Two qubits with antisymmetric exchange, and one mode with bond coupling

With Pauli matrices X, Y, Z and an untruncated oscillator a, in units of a's quantum,
H = 0.5(Z₁ + Z₂) − 0.25(X₁Z₂ − Z₁X₂) + a†a + 0.3(X₁Z₂ − Z₁X₂)(a + a†).
Bound the ground energy E from below, by sums of squares and by constraints on the ground state's moments.

Bounds are rounded outwards (lower ones down, upper ones up). Gaps and percentages come from the printed numbers.

H is real. A Ritz state with up to 8 quanta gives E ≤ −1.28610163, which is S ≈ 0.168 below the uncoupled level at −1.118. Dropping the square A†A with A = 0.3(X₁Z₂ − Z₁X₂) + a leaves −0.18 + 0.5(Z₁ + Z₂) − 0.25(X₁Z₂ − Z₁X₂) + 0.18Y₁Y₂, so E ≥ −1.3519, a gap of 0.39 S.

Any other squares A†A may be dropped too, if what remains acts on the qubits alone. Letting A combine a, a† and qubit operators of the same symmetry gives −1.2880, closing 97% of that gap. Further terms in A, the best pair first, with the runners-up in brackets:
Y₁Y₂a and Y₁Y₂a†: −1.28621, 99.8% closed (in their place, the pair with X₁Z₂a would reach about −1.28665 and that with Z₁X₂a −1.28665).

Pruned and rounded, such a certificate is H = R + Σ Qᵢⱼvᵢ†vⱼ, with Q positive semidefinite and given by its lower triangle:
v = (X₁, X₂, iX₁Y₂, X₁Z₂, Z₁X₂, a, Y₁Y₂a, Y₁Y₂a†),
Q = [0.093; −0.118, 0.151; −0.107, 0.136, 0.138; 0.121, −0.155, −0.118, 0.192; −0.066, 0.085, 0.047, −0.131, 0.107; 0, 0, 0, 0, 0, 0.001; −0.049, 0.063, −0.06, −0.24, 0.271, 0, 0.971; −0.049, 0.063, 0.06, −0.06, 0.029, 0, 0, 0.028].
Expanding reproduces H's terms with oscillators, here up to adjoints:
X₁Z₂a: 0.271 + 0.029 = 0.3
Z₁X₂a: −0.24 − 0.06 = −0.3
a†a: 0.001 + 0.971 + 0.028 = 1
Z₁a: −0.06 + 0.06 = 0
iY₁Z₂a: 0.063 − 0.063 = 0
iZ₁Y₂a: −0.049 + 0.049 = 0
What remains is R = −0.709 + 0.33Z₁ + 0.236X₂ + 0.258Z₂ + 0.236X₁X₂ + 0.022X₁Z₂ + 0.262Y₁Y₂ + 0.25Z₁X₂, whose lowest eigenvalue gives E ≥ −1.3. This short version closes 79% of the first gap.

Allowing every A that is linear in the oscillator is the same as minimizing ⟨H⟩ over moments of degree 2 with all ⟨A†A⟩ ≥ 0, and gives −1.2861037. An eigenstate also has ⟨[H, O]⟩ = 0.
A ground state has ⟨O†[H, O]⟩ ≥ 0 as well, since O cannot lower its energy. One case limits the fourth moment:
O = a²: ⟨0.6(X₁Z₂a†²a − Z₁X₂a†²a) + 2a†²a²⟩ ≤ 0.

In the table O runs over the products whose commutator fits the degree, and ⟨Oᵢ†[H, Oⱼ]⟩ is a positive matrix. A row keeps the bound from a subset of its constraints if that came out higher.
constraints | moments | lower bound | gap/S | time
degree 2: squares | 51 | −1.2861037 | 1.2e-5 | 20 ms
and [H, O] | 51 | −1.28610223 | 3.6e-6 | 20 ms
and O†[H, O] | 51 | −1.28610223* | 3.6e-6 | 60 ms
degree 4: squares alone | 125 | −1.2861037 | 1.2e-5 | 50 ms
and O†[H, O] for O = a² | 125 | −1.28610188 | 1.5e-6 | 60 ms
and [H, O] | 125 | −1.28610173 | 6.0e-7 | 60 ms
and O†[H, O] | 125 | −1.28610164* | 6.0e-8 | 0.2 s
*Proved, but the solver was too inaccurate to tell whether these constraints give more.
Squares of degree 4 alone gain nothing, as their quartic terms cannot cancel. The solver's residuals are bounded with the ground state's ‖aᵏψ‖ ≤ 0.6ᵏ, which follows from taking those powers for O. Maximizing ⟨H⟩ under the last row's constraints gives E ≤ −1.2861016 with no trial state.

With ⟨H⟩ held below the Ritz bound, the sixth row encloses these moments of the equal mixture of ground states:
moment | first row's optimum (uncertified) | proved
⟨Z₁⟩ | −0.746 | [−0.7464, −0.7463]
⟨Z₂⟩ | −0.746 | [−0.7464, −0.7463]
⟨X₁Z₂⟩ | 0.626 | [0.6259, 0.6260]
⟨Z₁X₂⟩ | −0.626 | [−0.6260, −0.6259]
⟨X₁Z₂a⟩ | −0.331 | [−0.3307, −0.3306]
⟨Z₁X₂a⟩ | 0.331 | [0.3306, 0.3307]
⟨a²⟩ | 0.198 | [0.1984, 0.1985]
⟨a†a⟩ | 0.170 | [0.1700, 0.1701]